Ground-state phase diagram of the lattice gas on the hexagonal lattice of chains

The infinite hexagonal lattice of chains consists of the integer points (x, y, z), with metric R² = 3x² + 3xy + 3y² + 2z². Each site has an occupation n = 0 or 1, and H = Σ V nᵢnⱼ + Σ W nᵢnⱼnₖ − Σ μ nᵢ, counting each pair once, with couplings labelled by symmetry class. W acts on every image of the right triangle (0,0,0), (1,0,0), (0,0,1) (12 per site).

class | R² | example | pairs per site
1 | 2 | (0,0,0) to (0,0,1) | 1
2 | 3 | (0,0,0) to (1,0,0) | 3

Bound the ground-state energy per site, E₀, for all real V₁, V₂, W and μ.

With spatial averages θ = ⟨n⟩, P = ⟨nᵢnⱼ⟩ and T = ⟨nᵢnⱼnₖ⟩, the energy per site is E = −μθ + V₁P₁ + 3V₂P₂ + 12WT. An inequality that holds in every state of a small cluster can be averaged over all the cluster's symmetry images. That makes it a linear constraint on these moments in any configuration, periodic or not. Below, a, b, c, … are the values on a cluster's sites, in order, and brackets give the classes of their pairs.

On the pair a (0,0,0), b (1,0,0) [in class 2], L₁ = ⟨(1−a)(1−b)⟩ = 1 − 2θ + P₂ ≥ 0.
On (0,0,0), (0,0,1) [in class 1], L₂ = ⟨(1−a)(1−b)⟩ = 1 − 2θ + P₁ ≥ 0.
On the right triangle a (0,0,0), b (1,0,0), c (0,0,1) [ab in class 2; abc in T], L₃ = ⟨ab(1−c)⟩ = P₂ − T ≥ 0.
On (0,0,0), (1,0,0), (0,0,1) [ac in class 1; abc in T], L₄ = ⟨ac(1−b)⟩ = P₁ − T ≥ 0.
On (0,0,0), (1,0,0), (0,0,1) [ac in class 1; ab in 2; abc in T], L₅ = ⟨a(1−b)(1−c)⟩ = θ − P₁ − P₂ + T ≥ 0.
On (0,0,0), (1,0,0), (0,1,0) [all pairs in class 2], the integer N = a+b+c has ⟨N⟩ = 3θ and ⟨N²⟩ = 3θ + 6P₂, so (N−1)(N−2) ≥ 0 gives L₆ = 1 − 3θ + 3P₂ ≥ 0.
On the tetrahedron a (0,0,0), b (1,0,0), c (0,1,0), d (0,0,1) [ad in 1; ab, ac, bc in 2; abd, acd in T], L₇ = ⟨abc(1−d) + ad(1−b)(1−c) + (1−a)(1−b)(1−c)⟩ = 1 − 3θ + P₁ + 3P₂ − 2T ≥ 0.
On a (0,0,0), b (1,0,0), c (0,1,0), d (0,0,1), e (1,0,1), f (0,1,1), add these lines, whose means follow the arrows:
  −(a + b + c + d + e + f) → −6θ
  −(ad + be + cf) → −3P₁
  abd + abe + acd + acf + ade + adf + bce + bcf + bde + bef + cdf + cef → 12T
Over 2⁶ states the least sum is −3, so L₈ = 1 − 2θ − P₁ + 4T ≥ 0.
On the sites of L₈, add:
  −(a + b + c + d + e + f) → −6θ
  −2(ad + be + cf) → −6P₁
  abd + abe + acd + acf + ade + adf + bce + bcf + bde + bef + cdf + cef → 12T
Over 2⁶ states the least sum is −4, so L₉ = 2 − 3θ − 3P₁ + 6T ≥ 0.
On the sites of L₈, add:
  −2(a + b + c + d + e + f) → −12θ
  −2(ad + be + cf) → −6P₁
  abd + abe + acd + acf + ade + adf + bce + bcf + bde + bef + cdf + cef → 12T
Over 2⁶ states the least sum is −8, so L₁₀ = 4 − 6θ − 3P₁ + 6T ≥ 0.

These, with the obvious T ≥ 0, enclose a polytope with 10 vertices. As E is linear, its least value at a vertex bounds E₀ from below.

vertex | k with Lₖ = 0 | θ | P₁ | P₂ | T | E
I | 1, 2, 3, 4, 5, 7 | 1 | 1 | 1 | 1 | V₁ + 3V₂ + 12W − μ
II | 3, 4, 5 | 0 | 0 | 0 | 0 | 0
III | 2, 4, 5, 8 | 1/2 | 0 | 1/2 | 0 | (3V₂ − μ)/2
IV | 2, 4, 6, 7, 8 | 1/2 | 0 | 1/6 | 0 | (V₂ − μ)/2
V | 1, 3, 5, 6, 7, 9, 10 | 2/3 | 2/3 | 1/3 | 1/3 | (2V₁ + 3V₂ + 12W − 2μ)/3
VI | 1, 2, 6, 7, 8, 9, 10 | 2/3 | 1/3 | 1/3 | 1/6 | (V₁ + 3V₂ + 6W − 2μ)/3
VII | 3, 5, 6, 8, 9 | 1/3 | 1/3 | 0 | 0 | (V₁ − μ)/3
VIII | 3, 4, 6, 7 | 1/3 | 0 | 0 | 0 | −μ/3
IX | 1, 2, 5, 10 | 5/6 | 2/3 | 2/3 | 1/2 | (4V₁ + 12V₂ + 36W − 5μ)/6
X | 2, 5, 8, 9, 10 | 2/3 | 1/3 | 1/2 | 1/6 | (2V₁ + 9V₂ + 12W − 4μ)/6

Periodic structures realize these:
I: the full lattice.
II: the empty lattice.
III: particles only where z ≡ 0 mod 2 (2-site cell, space group P6/mmm).
IV: particles only where y + z ≡ 0 mod 2 (2-site cell, space group Immm).
V: vacancies only where x − y ≡ 0 mod 3 (3-site cell, space group P6/mmm).
VI: vacancies only where x − y − z ≡ 0 mod 3 (3-site cell, space group R-3m).
VII: particles only where x − y ≡ 0 mod 3 (3-site cell, space group P6/mmm).
VIII: particles only where x − y − z ≡ 0 mod 3 (3-site cell, space group R-3m).
IX: vacancies only where 2x − 2y + 3z ≡ 0 mod 6 (6-site cell, space group P6/mmm).
X: vacancies only where 2x − 2y + 3z ≡ 0, 2 mod 6 (6-site cell, space group P6/mmm).

As all 10 are realized, the bound is always exact. A realized vertex is a ground state wherever no adjacent vertex (in brackets) is lower, for example:
VIII: 3V₁ + 9V₂ + 36W ≥ 2μ (I), μ ≥ 0 (II), 3V₂ ≥ μ (IV), 2V₁ + 3V₂ + 12W ≥ μ (V), V₁ ≥ 0 (VII).
IX: 2V₁ + 6V₂ + 36W ≥ μ (I), μ ≥ 6V₂ + 12W (V), μ ≥ 2V₁ + 6V₂ + 24W (VI), μ ≥ 2V₁ + 3V₂ + 24W (X).
X: μ ≥ 2V₁ + 12W (III), 2V₁ + 12W ≥ 3V₂ (V), V₂ ≤ 0 (VI), 2μ ≥ 9V₂ + 12W (VII), 2V₁ + 3V₂ + 24W ≥ μ (IX).

The last table starts from the box in which each moment has its own range, and admits the Lₖ by cluster size. It counts the region's vertices and those that a structure realizes. The searches whose results were kept took 0.2 s, with candidate clusters and inequalities already listed.

inequalities | vertices | realized | relative volume
none | 16 | 2 | 202
up to 2 sites | 16 | 2 | 135
up to 3 sites | 9 | 7 | 1.19
up to 4 sites | 9 | 8 | 1.12
up to 6 sites | 10 | 10 | 1.00